Frustrating spins 3/2 on a 7-site fragment of the face-centred cubic lattice

All 7 sites have spin s = 3/2. H = Σ J Sᵢ·Sⱼ over 12 bonds:
J = 2 on 1–2, 2–3, 2–4, 2–5, 2–6
J = 1 on 2–7
J = x on 3–5, 3–7, 4–6, 4–7, 5–7, 6–7
As x rises from 0, bound the first point x* at which the ground state's total spin changes.

Bounds are rounded outwards (lower ones down, upper ones up), and the intercepts and slopes of the states' lines are rounded up. Percentages come from the printed bounds.

Write H = A + xB. For x ≤ 0, Lieb–Mattis applies to the sublattices {1,3…7} and {2}, of spins 6×3/2 = 9 and 3/2, so S = 15/2. Let E be the lowest energy with S = 15/2, and F that of the other 10 sectors. Certified diagonalization (0.2 s) gives, at x = 0:
S | multiplets | energy ≥ | slope ⟨B⟩ ≤
7/2 | 400 | −20.251 | −7.153
9/2 | 315 | −23.251 | −5.699
11/2 | 210 | −24.588 | −0.165
13/2 | 119 | −26.049 | 6.225
15/2 | 56 | −27.610 | 13.451
17/2 | 21 | −12.073 | 13.434
19/2 | 6 | 5.375 | 13.450
21/2 | 1 | 24.749 | 13.501
The 3 sectors left out have energy ≥ −17.251.

Split B into solvable pieces, with S(…) summing spins:
  0.5 S(3,5,7)² ≥ 0.5×(1/2)×(3/2) = 0.375; likewise S(4,6,7)²
Subtract the squares' s(s+1) terms, 3×3.75 = 11.25. So B ≥ 2×0.375 − 11.25 = −10.5. By Weyl, F ≥ −26.049 − 10.5x while E's state at x = 0 gives E ≤ −27.609 + 13.451x, so x* ≥ 1.56/23.951 ≥ 0.0651.

E and F are concave, so they lie above their chords and below their states' lines ⟨A⟩ + x⟨B⟩. The spin holds while one of E's lines is under F's chords, and has changed once one of F's lines is under E's chords. A coarse scan first finds the spin changed at x = 0.5, so start there.
x = 0.5: E ≥ −20.892 with line −27.599 + 13.417x, and F ≥ −26.193 (S = 9/2) with line −23.214 − 5.955x.
  −27.609 + 13.451x minus F's chord is −1.56 at 0 and 5.3095 at 0.5, so x* ≥ 0.5×1.56/6.8695 ≥ 0.11.
  S = 13/2's line from x = 0, −26.048 + 6.225x, minus E's chord is 1.562 at 0 and −2.0435 at 0.5, so x* ≤ 0.5×1.562/3.6055 ≤ 0.22.
x = 0.15: E ≥ −25.593 with line −27.608 + 13.444x, and F ≥ −25.136 (S = 13/2) with line −26.036 + 6.011x.
  [0, 0.15] is safe: at worst, at 0.15, −25.591 < −25.136.
  −27.608 + 13.444x minus F's chord is −0.4554 at 0.15 and 5.307 at 0.5, so x* ≥ 0.15 + 0.35×0.4554/5.7624 ≥ 0.177.
  −26.036 + 6.011x minus E's chord is 0.45865 at 0.15 and −2.1385 at 0.5, so x* ≤ 0.15 + 0.35×0.45865/2.59715 ≤ 0.212.
x = 0.23: E ≥ −24.517 with line −27.607 + 13.439x, and F ≥ −24.672 (S = 11/2) with line −24.562 − 0.472x.
  −27.607 + 13.439x minus F's chord is −0.45515 at 0.15 and 0.15597 at 0.23, so x* ≥ 0.15 + 0.08×0.45515/0.61112 ≥ 0.2095.
  −26.036 + 6.011x minus E's chord is 0.45865 at 0.15 and −0.13647 at 0.23, so x* ≤ 0.15 + 0.08×0.45865/0.59512 ≤ 0.2117.
x = 0.21: E ≥ −24.7858 with line −27.6079 + 13.4395x, and F ≥ −24.7754 (S = 13/2) with line −26.031 + 5.9792x.
  [0.15, 0.21] is safe: at worst, at 0.21, −24.785 < −24.776.
  −27.6079 + 13.4395x minus F's chord is −0.010205 at 0.21 and 0.155185 at 0.23, so x* ≥ 0.21 + 0.02×0.010205/0.16539 ≥ 0.2112.
  −26.031 + 5.9792x minus E's chord is 0.010432 at 0.21 and −0.138784 at 0.23, so x* ≤ 0.21 + 0.02×0.010432/0.149216 ≤ 0.2114.

So 0.2112 ≤ x* ≤ 0.2114. The width is 0.095% of the lower end, and Weyl's bound reached 31% of that end. To first order in x, S = 13/2 would cross at (−26.049 + 27.61)/(13.451 − 6.225) ≈ 0.216. Classical spins start to cant near 0.222. Further diagonalization finds a ground state with S = 13/2 at x = 0.212; S = 9/2 at x = 0.5, 1, 1.5 and 2; S = 5/2 at x = 3 and 5; S = 1/2 at x = 10.